Weighted clusters for the transverse-field Ising ferromagnet on the stacked square-hexagon-dodecagon lattice, J = (−0.8, −0.3, −1, −0.5), h = 2.5

Spins 1/2 with Pauli matrices X, Y, Z sit on the infinite stacked square-hexagon-dodecagon lattice (identical layers directly above each other). Its 3D cell has twelve sites (A1 to A12), and A10(−1,1,0) is A10 shifted by (−1,1,0) cells. Each cell's 30 bonds form four symmetry classes:
class 1, J₁ = −0.8: A1–A4, A2–A3, A5–A6, A7–A9, A8–A11, A10–A12 (in a layer, making dimers)
class 2, J₂ = −0.3: A1–A2, A3–A4, A5–A11, A6–A8, A7–A10, A9–A12 (in a layer, making dimers)
class 3, J₃ = −1: A1–A5, A2–A10(−1,1,0), A3–A8(0,1,0), A4–A9, A6–A7, A11–A12(−1,0,0) (in a layer, making dimers)
class 4, J₄ = −0.5: A1–A1(0,0,1), A2–A2(0,0,1), A3–A3(0,0,1), A4–A4(0,0,1), A5–A5(0,0,1), A6–A6(0,0,1), A7–A7(0,0,1), A8–A8(0,0,1), A9–A9(0,0,1), A10–A10(0,0,1), A11–A11(0,0,1), A12–A12(0,0,1) (between layers, making chains)
H = Σ J ZᵢZⱼ − h Σ Xᵢ counts each bond once, with h = 2.5. Bound the ground-state energy per site, e.

Bounds are rounded outwards (lower ones down, upper ones up). Gaps and percentages come from the printed numbers.

Let z₁, z₂, z₃, z₄ be the means of ⟨ZZ⟩ over each class and x that of ⟨X⟩ over the sites. Then e = −0.4 z₁ − 0.15 z₂ − 0.5 z₃ − 0.5 z₄ − 2.5 x. A site's X term anticommutes with its half of its bonds, of norm 1.55. Their squares add, so e ≥ −√(2.5² + 1.55²) ≥ −2.9416.

Any state bounds e from above. These repeat a unit along the given cell vectors, perhaps with commuting or disjoint gates on top, so that interval arithmetic can evaluate them on the infinite lattice.
optimized unit | repeated by | e ≤
twelve unentangled spins | (1,0,0) (0,1,0) (0,0,1) | −2.5580
twelve spins with 30 commuting gates exp(−iθSᶻSᶻ), one a bond, in local axes | (1,0,0) (0,1,0) (0,0,1) | −2.6110
two 12-site clusters | (1,0,0) (0,1,1) (0,0,2) | −2.6053
two 12-site clusters joined by six 4-site gates | (1,0,0) (0,1,1) (0,0,2) | −2.6162

For Anderson's cluster bound, spread one cell's total couplings, −4.8 for z₁, −1.8 for z₂, −6 for z₃, −6 for z₄ and −30 for x, over the matching terms in a cluster, to make an operator W. Averaged over its symmetry copies, ⟨W⟩ = 12e in the ground state, so e ≥ λ/12 for its lowest eigenvalue λ. The weights can be tuned, and other terms added with weights that cancel over equivalent places, since neither changes that average. These are five of 38 clusters tried with tuned weights, each the best trade-off of bound and simplicity in its size range, except III, picked as a weaker contrast:
I, A1 with its five neighbours and two further sites: A1, A4, A5, A2, A1(0,0,1), A1(0,0,−1), A5(0,0,1), A5(0,0,−1)
II, a class-3 bond with its eight neighbours: A1, A5, A4, A6, A2, A11, A1(0,0,1), A1(0,0,−1), A5(0,0,1), A5(0,0,−1)
III, a class-2 bond with its eight neighbours: A1, A2, A3, A4, A5, A10(−1,1,0), A1(0,0,1), A1(0,0,−1), A2(0,0,1), A2(0,0,−1)
IV, A1 with its five neighbours and five further sites: A1, A4, A5, A2, A6, A1(0,0,1), A1(0,0,−1), A4(0,0,1), A4(0,0,−1), A5(0,0,1), A5(0,0,−1)
V, a class-3 bond with its eight neighbours and two further sites: A1, A5, A4, A6, A2, A11, A3, A8, A1(0,0,1), A1(0,0,−1), A5(0,0,1), A5(0,0,−1)

The table has certified lower bounds on e, with the number of free weights in brackets. The gap is from a row's best bound to the best trial state's energy, relative to that energy's magnitude, 2.6162.
cluster | sites | bonds by class | equal weights | tuned weights | added pair terms | added three-site terms | gap | seconds
I | 8 | 1+1+3+4 | −2.7791 | −2.6785 (7) | −2.6744 (17) | −2.6743 (62) | 2.2% | 2
II | 10 | 2+2+3+4 | −2.7760 | −2.6627 (4) | −2.6616 (6) | −2.6616 (13) | 1.7% | 1
III | 10 | 2+4+2+4 | −2.7878 | −2.6775 (5) | −2.6769 (9) | −2.6769 (30) | 2.3% | 1
IV | 11 | 4+1+3+6 | −2.7358 | −2.6613 (12) | −2.6542 (49) | not run | 1.5% | 9
V | 12 | 4+4+3+4 | −2.7795 | −2.6602 (7) | −2.6554 (16) | not run | 1.5% | 4
On IV, tuned weights close 62% of the gap from −2.7358 and added pair terms 5.9%.

Number the sites of II from 1 to 10. Each row's terms share its weight evenly.
for | terms | equal weight | mean in a ground state of that W | tuned weight
z₁ | 1–3, 2–4 | −4.8 | 0.446 | −4.8
z₂ | 1–5, 2–6 | −1.8 | 0.195 | −1.8
z₃ | 1–2 | −2 | 0.529 | −5.3
z₃ | 7–9, 8–10 | −4 | 0.414 | −0.7
z₄ | 1–7, 1–8, 2–9, 2–10 | −6 | 0.407 | −6
x | 1, 2 | −6 | 0.705 | −22.4
x | 3, 4 | −6 | 0.886 | −2.6
x | 5, 6 | −6 | 0.979 | −0.6
x | 7, 8, 9, 10 | −12 | 0.854 | −4.4
Equal weights let x be 0.705 on site 1 but 0.979 on the equivalent site 5. Tuning gives these two terms the weights −11 and −0.30, and both means become 0.889 in a mixture of the tuned W's lowest states. With these rounded weights, interval Cholesky factorization proves W ≥ −31.9516, so e ≥ −2.6627.

That optimum still tells apart operators that the lattice makes equivalent. Added terms equalize the set below, the best of up to four tried, using one of the two further free weights.
added terms | mean beforehand | weight
Y₁Y₂ | −0.183 | −0.9
Y₇Y₉, Y₈Y₁₀ | −0.160 | 0.9
The nine earlier weights are now −4.8, −1.8, −6.5, 0.5, −6, −24.1, −2.6, −0.5, −2.8. With this rounding, W ≥ −31.9399, so e ≥ −2.6617, a gain of 0.001. The table's −2.6616 comes from a separate certificate, with all six free weights tuned to seven decimals.

The best lower bound is the table's entry for IV with added pair terms, whose certificate isn't printed. So −2.6542 ≤ e ≤ −2.6162, which is 0.0582 to 0.0962 below the unentangled state's −2.5580. Quantum Monte Carlo on 3072 sites at temperature 1/10 gives an uncertified −2.6214 ± 0.0007, 86% of the way from the lower bound to the upper.
uncertified mean | optimum of cluster IV | best trial state | difference × coefficient in e
z₁ | 0.2822 | 0.2428 | 0.0158
z₂ | 0.2418 | 0.1364 | 0.0158
z₃ | 0.3089 | 0.2721 | 0.0184
z₄ | 0.2412 | 0.1922 | 0.0245
x | 0.8920 | 0.9066 | −0.0365
The last column adds up to 0.0380, which is cluster IV's gap.

Retuning cluster IV, without added terms, at other values of h gives these bounds, beside some of its uncertified means:
h | e ≥ | x
1 | −1.7134 | 0.33
1.5 | −1.9252 | 0.52
2 | −2.2447 | 0.75
3 | −3.1213 | 0.94
3.5 | −3.5979 | 0.96
4.5 | −4.5715 | 0.98
Used as a trial state at another h, the original ground state has energy e + (−x)(h − 2.5), which can't be below that row's bound. Since e ≤ −2.6162, h = 4.5 gives x ≤ (−4.5715 + 2.6162)/(−2) ≤ 0.978 and h = 2 gives x ≥ (−2.2447 + 2.6162)/0.5 ≥ 0.743.